The mixture A₂B₂C in a one-dimensional trap, with contact forces

Two bosons A of mass 1, two bosons B of mass 1 and one particle C of mass 1 move in ℝ, each with p²/2m + ½mx² (ħ = ω = 1). A pair at distance r has V = −2δ(r) for AA, V = 4δ(r) for AB, V = −3δ(r) for AC, V = 0 for BB and V = −3δ(r) for BC. E is the ground-state energy.

Bounds, including those on the pairs' levels, are rounded outwards (lower ones down, upper ones up); a tiny safety margin can shift even round values. The gap and percentages come from the printed numbers.

The total mass is 2 + 2 + 1 = 5. Post's identity makes H − 1/2 a sum of pair terms ½wp² + ½kr² + V, with k = mm′/5 and w = (m + m′)²/(5mm′). For gδ(r) the lowest level is η√(wk), where 2Γ(¾ − η/2)/Γ(¼ − η/2) = −γ and γ = g/(w³k)^¼.
pair | number | k | w | √(wk) | γ | η | level ≥
AA | 1 | 1/5 | 4/5 | 0.4000 | −3.53553 | −6.2302 | −2.4921
AB | 4 | 1/5 | 4/5 | 0.4000 | 7.071 | 1.3507 | 0.5402
AC | 2 | 1/5 | 4/5 | 0.4000 | −5.3033 | −14.0536 | −5.6215
BB | 1 | 1/5 | 4/5 | 0.4000 | 0 | 0.5000 | 0.1999
BC | 2 | 1/5 | 4/5 | 0.4000 | −5.3033 | −14.0536 | −5.6215
So E ≥ 0.5 − 2.4921 + 4 × 0.5402 − 2 × 5.6215 + 0.1999 − 2 × 5.6215 = −22.1174.

The internal kinetic energy of A₂ and B₂ can be reshared, since any normalized mix of pᵢ − P/N, pⱼ − P′/N′ and two species' relative momentum is conjugate to r, with P and P′ their total momenta. A share s from N bosons of total mass M gives like pairs w = 4s/M, and n unlike pairs √w = Σ√(s(N − 1)²/Mn) + √((M + M′)²/5MM′n). A gives 0.436 (was 2/5) to AA, 0.006 (was 2/5) to AB and 0.558 (was 1/5) to AC; B gives 0.021 (was 2/5) to AB, 0.003 (was 2/5) to BB and 0.976 (was 1/5) to BC (80 ms to optimize).
pair | w, rounded down | √(wk) | γ | η | level ≥
AA | 0.436 × 2 ≥ 0.87200 | 0.417612 | −3.314249 | −5.469673 | −2.2843
AB | [√(0.006 × 1/8) + √(0.021 × 1/8) + √(1/5)]² ≥ 0.27650 | 0.23516 | 15.6867 | 1.42991 | 0.3362
AC | [√(0.558 × 1/4) + √(9/20)]² ≥ 1.0905 | 0.46701 | −4.203824 | −8.82200 | −4.1200
BB | 0.003 × 2 ≥ 0.0060000 | 0.03464 | 0 | 0.5000 | 0.0173
BC | [√(0.976 × 1/4) + √(9/20)]² ≥ 1.3567 | 0.5209 | −3.56862 | −6.3481 | −3.3068
Now E ≥ 0.5 − 2.2843 + 4 × 0.3362 − 2 × 4.1200 + 0.0173 − 2 × 3.3068 = −15.2758.

From above take exp(−½Σar²), with a = 2.8 for AA, 0.021 for AB, 3.7 for AC, 0.26 for BB and 0.093 for BC. A pair has ⟨r²⟩ = (1/2)R and ⟨δ⟩ = 1/√(πR), where R is its resistance in a network of conductances a. Modes within A have stiffness 2 × 2.8 + 2 × 0.021 + 1 × 3.7 = 9.342 and within B have stiffness 2 × 0.021 + 2 × 0.26 + 1 × 0.093 = 0.655. Energies are rounded up.
pair | R | (1/4)a(1/m + 1/m′) | (1/4)kR | ⟨V⟩ | all such pairs
AA | 2/9.342 ≈ 0.214087 | 1.4000 | 0.0108 | −2.4387 | −1.0279
AB | (1/2)/9.342 + (1/2)/0.655 + 1/0.26544 ≈ 4.5842 | 0.0105 | 0.2293 | 1.0541 | 5.1756
AC | (1/2)/9.342 + 1/7.458 ≈ 0.18761 | 1.8500 | 0.0094 | −3.9076 | −4.0964
BB | 2/0.655 ≈ 3.053 | 0.1300 | 0.1527 | 0 | 0.2827
BC | (1/2)/0.655 + 1/0.269057 ≈ 4.48004 | 0.0465 | 0.2241 | −0.7996 | −1.0580
With the centre of mass, E ≤ −0.2240.

So −15.2758 ≤ E ≤ −0.2240. The gap 15.0518 is 93% of the trial state's Σ|⟨V⟩| = 16.1, and resharing closed 31% of Post's. Gaussians of the unrounded widths overshoot the reshared levels by totals of 0.8747 for AA, 3.8491 for AB, 3.3499 for AC, 0.1359 for BB and 5.6140 for BC, leaving 1.2282 for the trial state's extra kinetic energy and rounding. Attraction wins, as E is below the free 2.5. Without the trap this state has internal energy −2.271 or less, so some of the atoms bind by themselves.

Changing only AB gives:
V for AB | A's share to AB | Post | reshared | upper
−4δ(r) | 0.545 | −64.271 | −56.343 | −35.619
2δ(r) | 0.005 | −22.316 | −15.337 | −2.743
8δ(r) | 0.007 | −22.003 | −15.244 | 3.321